Three lower bounds compared for a quadratic-plus-sextic potential in three dimensions

(a) A particle in three dimensions has H = −∇² + V with V = 9r⁶ + r²/4 (ħ²/2m = 1). E₀ is its lowest energy. Bound E₀ by a solvable potential, by a factorization and by Temple's inequality.
(b) As in (a), with V = 9r⁶ + 2r².

Bounds are rounded outwards (lower ones down, upper ones up), and energy variances are rounded up. Gaps, percentages and ratios of misses come from the rounded numbers as printed.

(a) The ground state has no node, so work among radial states. Here ∇²ψ = ψ″ + 2ψ′/r, with weight r².

The harmonic potential V₀ = 9r² has levels eₙ = 3(4n + 3). Since
  V − V₀ + 27/8 = 9r⁶ − 35r²/4 + 27/8 = (r² − 1/2)²(9r² + 1) + 8(r² − 5/8)² ≥ 0
min–max gives E₀ ≥ 9 − 27/8 = 45/8.

For real W(r), integrating ‖ψ′ + Wψ‖² by parts gives H = A†A + U, with A = d/dr + W and U = V + div W − W², where div W = W′ + 2W/r (it is enough to treat ψ that vanish near r = 0). As A†A ≥ 0, E₀ ≥ inf U, and a number lies under U if the difference can be written with no negative term. With W = br³ + ar, U = (9 − b²)r⁶ − 2abr⁴ + (−a² + 5b + 1/4)r² + 3a, and inf U is largest near a = 2.44 and b = 1.72. For W = 7r³/4 + 39r/16,
  div W = 35r²/4 + 117/16 and W² = 49r⁶/16 + 273r⁴/32 + 1521r²/256
  U = 95r⁶/16 − 273r⁴/32 + 783r²/256 + 117/16
  U − 29/4 = 95r⁶/16 − 273r⁴/32 + 783r²/256 + 1/16 = (95/16)r²(r² − 3/4)² + (3/8)(r² − 3/8)² + 5/512 ≥ 0
so E₀ ≥ 29/4 = 7.25.

Let E₁ be the next level in this sector. The harmonic potential V₀ = 16r² has levels eₙ = 4(4n + 3). Since
  V − V₀ + 25/3 = 9r⁶ − 63r²/4 + 25/3 = 9r²(r² − 2/3)² + 12(r² − 5/6)² + r²/4 ≥ 0
min–max gives E₁ ≥ 28 − 25/3 = 59/3. If E₁ ≥ ρ, then (H − E₀)(H − ρ) ≥ 0, so a state of mean energy η < ρ and variance σ² gives Temple's bounds η − σ²/(ρ − η) ≤ E₀ ≤ η.

For ψ = φ = e^(−9r²/4), (H − 27/2)ψ = (9r⁶ − 20r²)φ. Averaging over the normalized φ², ⟨rⁿ⁺²⟩/⟨rⁿ⟩ = (n + 3)/9, so ⟨r²⟩ = 1/3, ⟨r⁴⟩ = 5/27, ⟨r⁶⟩ = 35/243, ⟨r⁸⟩ = 35/243 and ⟨r¹²⟩ = 5005/19683. Then
  (ψ, (H − 27/2)ψ) = ⟨9r⁶ − 20r²⟩ = 35/27 − 20/3 = −145/27
  ‖(H − 27/2)ψ‖² = ⟨81r¹² − 360r⁸ + 400r⁴⟩ = 5005/243 − 1400/27 + 2000/27 = 10405/243
so η = 27/2 − 145/27 = 439/54 and σ² = 10405/243 − (145/27)² = 10190/729. Thus E₀ ≥ 439/54 − (10190/729)/(59/3 − 439/54) = 77579/11214 > 6.91.

So 7.25 ≤ E₀ ≤ 8.13, a gap of 12% of the zero-point energy. Numerically (uncertified) E₀ ≈ 7.618. On the same scale the lower bounds 5.62, 7.25 and 6.91 miss it by 26%, 4.8% and 9.3%, and the upper by 6.7%. Here the factorization comes 0.708/0.368 ≈ 1.9 times closer than Temple's inequality.

(b) The harmonic potential V₀ = 9r² has levels eₙ = 3(4n + 3). Since
  V − V₀ + 12/5 = 9r⁶ − 7r² + 12/5 = 9r²(r² − 1/2)² + 9(r² − 37/72)² + 67/2880 ≥ 0
min–max gives E₀ ≥ 9 − 12/5 = 33/5.

With W = br³ + ar, U = (9 − b²)r⁶ − 2abr⁴ + (−a² + 5b + 2)r² + 3a, and inf U is largest near a = 2.67 and b = 1.60. For W = 5r³/3 + 8r/3,
  div W = 25r²/3 + 8 and W² = 25r⁶/9 + 80r⁴/9 + 64r²/9
  U = 56r⁶/9 − 80r⁴/9 + 29r²/9 + 8
  U − 8 = 56r⁶/9 − 80r⁴/9 + 29r²/9 = (56/9)r²(r² − 5/7)² + r²/21 ≥ 0
so E₀ ≥ 8.

The harmonic potential V₀ = 16r² has levels eₙ = 4(4n + 3). Since
  V − V₀ + 27/4 = 9r⁶ − 14r² + 27/4 = 9r²(r² − 2/3)² + 12(r² − 3/4)² ≥ 0
min–max gives E₁ ≥ 28 − 27/4 = 85/4.

For ψ = φ = e^(−9r²/4), (H − 27/2)ψ = (9r⁶ − 73r²/4)φ. Averaging over the normalized φ², ⟨rⁿ⁺²⟩/⟨rⁿ⟩ = (n + 3)/9, so ⟨r²⟩ = 1/3, ⟨r⁴⟩ = 5/27, ⟨r⁶⟩ = 35/243, ⟨r⁸⟩ = 35/243 and ⟨r¹²⟩ = 5005/19683. Then
  (ψ, (H − 27/2)ψ) = ⟨9r⁶ − 73r²/4⟩ = 35/27 − 73/12 = −517/108
  ‖(H − 27/2)ψ‖² = ⟨81r¹² − 657r⁸/2 + 5329r⁴/16⟩ = 5005/243 − 2555/54 + 26645/432 = 135925/3888
so η = 27/2 − 517/108 = 941/108 and σ² = 135925/3888 − (517/108)² < 12.1. Thus E₀ ≥ 941/108 − 12.1/(85/4 − 941/108) > 7.74.

So 8.00 ≤ E₀ ≤ 8.72, a gap of 8.6% of the zero-point energy. Numerically (uncertified) E₀ ≈ 8.326. On the same scale the lower bounds 6.60, 8.00 and 7.74 miss it by 21%, 3.9% and 7.0%, and the upper by 4.7%. Here the factorization comes 0.586/0.326 ≈ 1.8 times closer than Temple's inequality.